The ground-state spin of Fe₇ as a 7-site fragment of the triangular lattice

All 7 sites are Fe³⁺ (s = 5/2). H = Σ J Sᵢ·Sⱼ over 8 bonds (model values, cm⁻¹):
J = 40 on 1–2, 1–4, 2–3, 2–4, 4–5, 4–6, 5–6, 6–7
Without diagonalizing, which total spin from 1/2 to 35/2 has the least energy E(S)? M is the total Sᶻ.

Bounds are rounded outwards (lower ones down, upper ones up). Differences and the percentage come from the printed bounds.

Lieb–Mattis fails on the loop 1–2–4–1, with its 3 antiferromagnetic bonds. A best collinear state turns 2, 6 down and frustrates 1–4, 4–5, for an energy −2000 + 2×500 = −1000 and |M| = 15/2. Others tie with it at |M| = 5/2.

S(A) sums the spins on the sites A, and a ⊗ b → c gives the sizes of two spins and of their sum. In a coupled state Sᵢ acts as gᵢS(A) (projection theorem), with g = 1 at first. Joining A to B adds the energy K times the product S(A)·S(B), where K = Σ J gᵢgⱼ over the bonds between them:
  Align S(1,6) to 5: g = 1/2.
  Align S(2,5) to 5: g = 1/2.
  S(2,5) with S₃, 5 ⊗ 5/2 → 5/2: product (8.75 − 30 − 8.75)/2 = −15, K = 40×(1/2) = 20, energy −300; g scales by (30 − 15)/8.75 = 12/7 and −5/7.
  S(1,6) with S₇, 5 ⊗ 5/2 → 5/2: product (8.75 − 30 − 8.75)/2 = −15, K = 40×(1/2) = 20, energy −300; g scales by (30 − 15)/8.75 = 12/7 and −5/7.
  S(1,6,7) with S(2,3,5), 5/2 ⊗ 5/2 → 3: product (12 − 8.75 − 8.75)/2 = −2.75, K = 2×40×(6/7)×(6/7) = 2880/49, energy −7920/49; g scales by 1/2 and 1/2.
  S(1,2,3,5,6,7) with S₄, 3 ⊗ 5/2 → 1/2: product (0.75 − 12 − 8.75)/2 = −10, K = 4×40×(3/7) = 480/7, energy −4800/7.
So min E ≤ −2×300 − 7920/49 − 4800/7 = −70920/49, with S = 1/2. A matrix-product state certifies E(1/2) ≤ −1514.3. Any sector with a lower bound above that is out.

Split H − 160M into solvable pieces, whose minima add up to a lower bound. M′ is a piece's own M:
  40 S₂·S₃ − 80M′ is least at 5/2 ⊗ 5/2 → 1: 40×(−7.75) − 80×1 = −390; likewise S₆·S₇
  20 S(1,2,4)² − 80M′ is least at spin 3/2: 20×3.75 − 80×(3/2) = −45; likewise S(4,5,6)²
The pieces' fields total 80 on 1, 3, 5, 7; 2×80 = 160 on 2, 4, 6. The field missing on single spins costs at most 4×80×(5/2) = 800. Subtract the squares' s(s+1) terms, 1050. The sum is −2×390 − 2×45 − 800 − 1050 = −2720, so at M = S, E(S) ≥ −2720 + 160S. That reaches −1514.3 at S ≈ 7.54, and excludes S ≥ 17/2.

A moment bound minimizes ⟨H⟩ requiring only ⟨O†O⟩ ≥ 0 for spin polynomials O of a given degree (at degree 3, scalars and vectors on connected sites), and that S² acts as S(S+1) in the moments used. Optimality adds two facts about a sector's lowest state: ⟨[H, Sᵢ·Sⱼ×Sₖ]⟩ = 0, and ⟨[O, [H, O]]⟩ ≥ 0 for O = Σ c Sᵢ·Sⱼ. Certified bounds on E(S) (costs are for S = 7/2), with a dash where one wasn't run:
S | multiplets | degree 1 (12 moments, <0.1 s) ≥ | degree 2 (135, <0.1 s) ≥ | + optimality (135, 0.2 s) ≥ | + degree 3 (395, 0.5 s) ≥ | trial ≤
1/2 | 1050 | −1750.1 | −1536.4 | −1532.8 | −1519.0 | −1514.3
3/2 | 1974 | −1750.1 | −1544.6 | −1537.7 | −1522.9 | −1509.7
5/2 | 2666 | −1750.1 | −1548.4 | −1539.0 | −1523.5 | −1503.9
7/2 | 3060 | −1750.1 | −1546.1 | −1537.6 | −1521.4 | −1509.9
9/2 | 3150 | −1750.1 | −1527.9 | −1522.9 | −1507.7 | −1503.7
11/2 | 2975 | −1736.4 | −1479.3 | – | – | –
13/2 | 2604 | −1681.3 | −1392.3 | – | – | –
15/2 | 2121 | −1580.8 | −1264.4 | – | – | –
The spins not listed are already excluded.

Degree 1 removes none; degree 2 removes S = 11/2, 13/2 and 15/2; optimality removes none; degree 3 removes S = 9/2. E(1/2) is enclosed to 4.7 cm⁻¹ (0.31% of 1514.3). The bounds don't decide among S = 1/2 to 7/2. The trial energy for S = 7/2 is 4.4 cm⁻¹ above that for 1/2, and E(7/2) is enclosed to 11.5.